Building the Kantorovich potential of seven electrons on 13 sites of a body-centred cubic lattice

A finite lattice model has seven electrons, at most one per site. With coordinates in units of 1/√3, the sites are A (2,1,0), B (4,1,0), C (4,3,0), D (3,0,1), E (1,2,1), F (3,2,1), G (0,1,2), H (2,1,2), J (4,1,2), K (2,3,2), L (4,3,2), M (1,2,3), P (3,2,3). The Coulomb pair energy 100/r is rounded to w = 100, 87, 61, 52, 50, 43, 40, 39, 35 at squared distances r² = 1, 4/3, 8/3, 11/3, 4, 16/3, 19/3, 20/3, 8. The mean occupations are ρ = A 0.55, B 0.35, C 0.3, D 0.6, E 0.6, F 0.6, G 0.5, H 0.95, J 0.5, K 0.5, L 0.35, M 0.6, P 0.6. A plan is a mixture of configurations (lists of occupied sites) with these means, and V is the least mean repulsion of any plan. No quantum state with these occupations has less.

The pair energies are
   B  C   D   E   F   G   H   J   K   L   M   P
A 87 61 100 100 100  61  87  61  61  50  52  52
B    87 100  52 100  39  61  87  50  61  40  52
C        52  52 100  35  50  61  61  87  40  52
D            61  87  52 100 100  52  52  50  61
E                87 100 100  52 100  52  87  61
F                    52 100 100 100 100  61  87
G                        87  43  61  39 100  52
H                            87  87  61 100 100
J                                61  87  52 100
K                                    87 100 100
L                                        52 100
M                                            87

Given any potential u on the sites, call a configuration's repulsion minus its sum of u its net energy. If c is the lowest of the 1716 net energies, averaging gives V ≥ c + Σ u_i ρ_i. Start from the Fermi–Amaldi potential, 6/7 of Σ_{j≠i} w_ij ρ_j, rounded: u = A 414, B 384, C 341, D 408, E 433, F 488, G 360, H 459, J 420, K 441, L 388, M 398, P 425. The lowest is ABGJKLM, with c = 1331 − 414 − 384 − 360 − 420 − 441 − 388 − 398 = −1474, so V ≥ −1474 + 2937.95 = 1463.95.

If every lowest configuration has at most k electrons in a set S, but ρ(S) > k, raising u on S by δ gains δ(ρ(S) − k), until a fuller configuration ties. Each step scans many sets for an S with a large gain. It lists the configurations that are lowest, then one that ties with them soonest and its present net energy.
1. S = FHM has ρ = 2.15 but gets 1 from ABGJKLM. ACDFGMP has 2 there, at 1394 − 414 − 341 − 408 − 488 − 360 − 398 − 425 = −1440, so δ = 34. Now u = (414, 384, 341, 408, 433, 522, 360, 493, 420, 441, 388, 432, 425), c = −1508, V ≥ 1503.05.
2. S = ADEHKP has ρ = 3.8 but gets at most 3 from ABGJKLM, ACDFGMP. ACDEFMP has 4 there, at 1490 − 414 − 341 − 408 − 433 − 522 − 432 − 425 = −1485, so δ = 23. Now u = (437, 384, 341, 431, 456, 522, 360, 516, 420, 464, 388, 432, 448), c = −1577, V ≥ 1521.45.
3. S = ABDEFGHJ has ρ = 4.65 but gets 4 from ACDEFMP, ACDFGMP. ABEHJLM has 5 there, at 1468 − 437 − 384 − 456 − 516 − 420 − 388 − 432 = −1565, so δ = 12. Now u = (449, 396, 341, 443, 468, 534, 372, 528, 432, 464, 388, 432, 448), c = −1625, V ≥ 1529.25.
4. S = EFHJKP has ρ = 3.75 but gets at most 3 from ABEHJLM, ACDEFMP, ACDFGMP, BDEFGMP, BDEFHLM. BDEFGKP has 4 there, at 1506 − 396 − 443 − 468 − 534 − 372 − 464 − 448 = −1619, so δ = 6. Now u = (449, 396, 341, 443, 474, 540, 372, 534, 438, 470, 388, 432, 454), c = −1643, V ≥ 1533.75.
5. S = EFGHJKLMP has ρ = 5.2 but gets at most 5 from ABEHJLM, ACDEFMP, BDEFGKP, BDEFGMP, BDEFHLM, CDEFHMP. AEFHJLM has 6 there, at 1628 − 449 − 474 − 540 − 534 − 438 − 388 − 432 = −1627, so δ = 16. Now u = (449, 396, 341, 443, 490, 556, 388, 550, 454, 486, 404, 448, 470), c = −1723, V ≥ 1536.95.
6. S = ADEGH has ρ = 3.2 but gets 3 from ABEHJLM, AEFHJLM, BDEFGKP, BDEFGMP, BDEFHLM, CDEFHMP. CDEFGHP has 4 there, at 1528 − 341 − 443 − 490 − 556 − 388 − 550 − 470 = −1710, so δ = 13. Now u = (462, 396, 341, 456, 503, 556, 401, 563, 454, 486, 404, 448, 470), c = −1762, V ≥ 1539.55.
7. S = ADEGHJKMP has ρ = 5.4 but gets at most 5 from ABEHJLM, AEFHJLM, BDEFGKP, BDEFGMP, BDEFHLM, CDEFGHP, CDEFHMP, DEFGHLP. ACGHJKP has 6 there, at 1420 − 462 − 341 − 401 − 563 − 454 − 486 − 470 = −1757, so δ = 5. Now u = (467, 396, 341, 461, 508, 556, 406, 568, 459, 491, 404, 453, 475), c = −1787, V ≥ 1541.55.
8. S = DHJKLMP has ρ = 4.1 but gets at most 4 from ABEHJLM, ACGHJKP, ADFGJKM, AEFHJLM, AFGHJKM, BDEFGKP, BDEFGMP, CDEFGHP, CDEFHMP, DEFGHLP, DEFGJKP. DEFHJLM has 5 there, at 1628 − 461 − 508 − 556 − 568 − 459 − 404 − 453 = −1781, so δ = 6. Now u = (467, 396, 341, 467, 508, 556, 406, 574, 465, 497, 410, 459, 481), c = −1811, V ≥ 1542.15.
9. S = BDHK has ρ = 2.4 but gets at most 2 from ABEHJLM, ACGHJKP, ADFGJKM, AEFHJLM, AFGHJKM, CDEFHMP, DEFGHLP, DEFGJKP, DEFHJLM. ABGHJKL has 3 there, at 1405 − 467 − 396 − 406 − 574 − 465 − 497 − 410 = −1810, so δ = 1. Now u = (467, 397, 341, 468, 508, 556, 406, 575, 465, 498, 410, 459, 481), c = −1813, V ≥ 1542.55.
10. S = EHK has ρ = 2.05 but gets at most 2 from ABEHJLM, ABGHJKL, ABGHJKP, ACGHJKP, ADFGJKM, ADGHJKL, AFGHJKM, CDEFHMP, DEFGHLP, DEFGJKP, DEFHJLM. BDEHKLM has 3 there, at 1505 − 397 − 468 − 508 − 575 − 498 − 410 − 459 = −1810, so δ = 3. Now u = (467, 397, 341, 468, 511, 556, 406, 578, 465, 501, 410, 459, 481), c = −1819, V ≥ 1542.7.
11. S = ABDF has ρ = 2.1 but gets at most 2 from ABEHJLM, ABGHJKL, ABGHJKP, ACGHJKP, ADGHJKL, AFGHJKM, BDEHKLM, CDEFHMP, DEFGHLP, DEFGJKP, DEFHJLM. ADFGHKP has 3 there, at 1639 − 467 − 468 − 556 − 406 − 578 − 501 − 481 = −1818, so δ = 1. Now u = (468, 398, 341, 469, 511, 557, 406, 578, 465, 501, 410, 459, 481), c = −1821, V ≥ 1542.8.

The lowest configurations can now be mixed into ρ, and such a plan attains the bound:
probability | configuration | repulsion | sum of u
0.3 | CDEFHMP | 1575 | 3396
0.15 | ABEHJLM | 1468 | 3289
0.1 | ABGHJKP | 1476 | 3297
0.1 | ADFGHKP | 1639 | 3460
0.1 | AFGHJKM | 1613 | 3434
0.05 | ABGHJKL | 1405 | 3226
0.05 | ADGHJKL | 1476 | 3297
0.05 | BDEHKLM | 1505 | 3326
0.05 | DEFGHLP | 1591 | 3412
0.05 | DEFGJKP | 1569 | 3390
Hence V = 0.3·1575 + 0.15·1468 + 0.1·1476 + 0.1·1639 + 0.1·1613 + 0.05·1405 + 0.05·1476 + 0.05·1505 + 0.05·1591 + 0.05·1569 = 1542.8, which is 171.47 below the mean field, Σ_{i<j} w_ij ρ_i ρ_j ≈ 1714.27. Relative to that 171.47, the gap was 46% initially, 7.9% after step 3, 1.9% after step 6, 0.15% after step 9 and 0.058% after step 10.